Casimir inequalities for the spin-(½, 1, ½) Heisenberg twisted AB₂ chain

Each cell n ∈ ℤ has spins aₙ, bₙ and cₙ of lengths ½, 1 and ½ (ħ = 1), and

H = Σₙ [2 (aₙ·bₙ + cₙ·aₙ₊₁) + aₙ·cₙ + bₙ·aₙ₊₁].

Bound the ground-state energy per cell, e, in exact rationals by adding angular momenta.

Bounds and percentage ranges are rounded outwards (lower ends down, upper ends up), but a fraction's decimal after ≈ is rounded to the nearest. The gap and percentages come from the printed bounds.

Averaged over n, let x = ⟨aₙ·bₙ⟩, y = ⟨cₙ·aₙ₊₁⟩, z = ⟨aₙ·cₙ⟩ and u = ⟨bₙ·aₙ₊₁⟩, so that e = 2x + 2y + z + u. A block here is two groups of spins, with one coupling inside each and one between them. The pairs in a group of total length A add up to [A(A + 1) − Σs(s + 1)]/2, and groups of lengths A ≥ B have a scalar product in [−B(A + 1), AB]. A block's lowest level is a linear inequality on the means, and a linear program combines these.

Single bonds give x ≥ −1, y ≥ −3/4, z ≥ −3/4 and u ≥ −1, so e ≥ −2 − 3/2 − 3/4 − 1 = −21/4 = −5.25.

Blocks of three spins:
- a₂·(c₁ + b₂) ≥ −½×(3/2 + 1), so x + y ≥ −5/4 (the last optimum had −7/4).
- a₂·(b₁ + c₂) ≥ −½×(3/2 + 1), so z + u ≥ −5/4 (was −7/4).
Then e = 2(x + y) + (z + u) ≥ −5/2 − 5/4 = −15/4 = −3.75. An optimal point is x = −3/4, y = −1/2, z = −1/2, u = −3/4.

Blocks of four spins:
- a₂·(c₁ + b₂ + c₂) ≥ −½×(2 + 1), so x + y + z ≥ −3/2 (was −7/4).
- a₂·(b₁ + c₁ + b₂) ≥ −½×(5/2 + 1), so x + y + u ≥ −7/4 (was −2).
Then e = (x + y + z) + (x + y + u) ≥ −3/2 − 7/4 = −13/4 = −3.25. An optimal point is x = −1, y = −1/4, z = −1/4, u = −1/2. Such blocks of five or six gain nothing in x, y, z and u alone.

All two-group blocks of up to six among seven consecutive spins (ordered a₁, b₁, c₁, a₂, …), with 18 unknowns, stay at −13/4.

From above, take products of blocks in which two groups at full length are coupled to their least total spin. The projection theorem gives the moments, and a bond between blocks has their product. Periods of 1, 2 and 3 cells were searched.
- Single spins, repeated every cell: point a₁ up and b₁, c₁ down. Then x = −1/2, y = −1/4, z = −1/4 and u = −1/2, so e ≤ −9/4 = −2.25.
- Pairs, repeated every cell: couple b₁ with a₁ to total spin ½, pointing up, so that ⟨a₁·b₁⟩ = −1, ⟨bᶻ₁⟩ = 2/3 and ⟨aᶻ₁⟩ = −1/6; point c₁ up. Then x = −1, y = −1/12, z = −1/12 and u = −1/9, so e ≤ −85/36 ≈ −2.3611.
- Up to five spins, repeated every cell: couple c₁ + b₂ (spin 3/2) with a₂ to total spin 1, pointing up, so that ⟨c₁·a₂⟩ = −5/12, ⟨a₂·b₂⟩ = −5/6, ⟨cᶻ₁⟩ = 5/12, ⟨bᶻ₂⟩ = 5/6 and ⟨aᶻ₂⟩ = −1/4. Then x = −5/6, y = −5/12, z = −5/48 and u = −5/24, so e ≤ −45/16 = −2.8125.

Numerically, locally translation-invariant density matrices on 9 spins certify e ≥ −3.0555 (0.7 s for the best cluster tried), and a matrix-product state of bond dimension 32 certifies e ≤ −3.0515 (0.5 s). The gap between the rational bounds −13/4 and −45/16 is 0.438, about 14% of |e| ≈ 3.0515. By the numerical bounds, the rational lower bound's own error is 44 to 46% of that gap.

The matrix-product state has x = −0.766, y = −0.383, z = −0.251 and u = −0.502 (uncertified). Its excess over −13/4 is the sum of each inequality's slack times its multiplier:

inequality | slack | multiplier | product
x + y + z ≥ −3/2 | 0.100 | 1 | 0.100
x + y + u ≥ −7/4 | 0.099 | 1 | 0.099

These products, from the rounded means, add up to 0.199.

With coupling J on the z and u bonds, e = 2x + 2y + Jz + Ju. Other blocks then matter too:
- a₂·(b₁ + c₁ + b₂ + c₂) ≥ −½×(3 + 1), so x + y + z + u ≥ −2.

J | optimal x, y, z, u | e ≥
0 to 2 | −1, −1/4, −1/4, −1/2 | −5/2 − (3/4)J
2 to 8 | −1/2, −1/4, −3/4, −1/2 | −3/2 − (5/4)J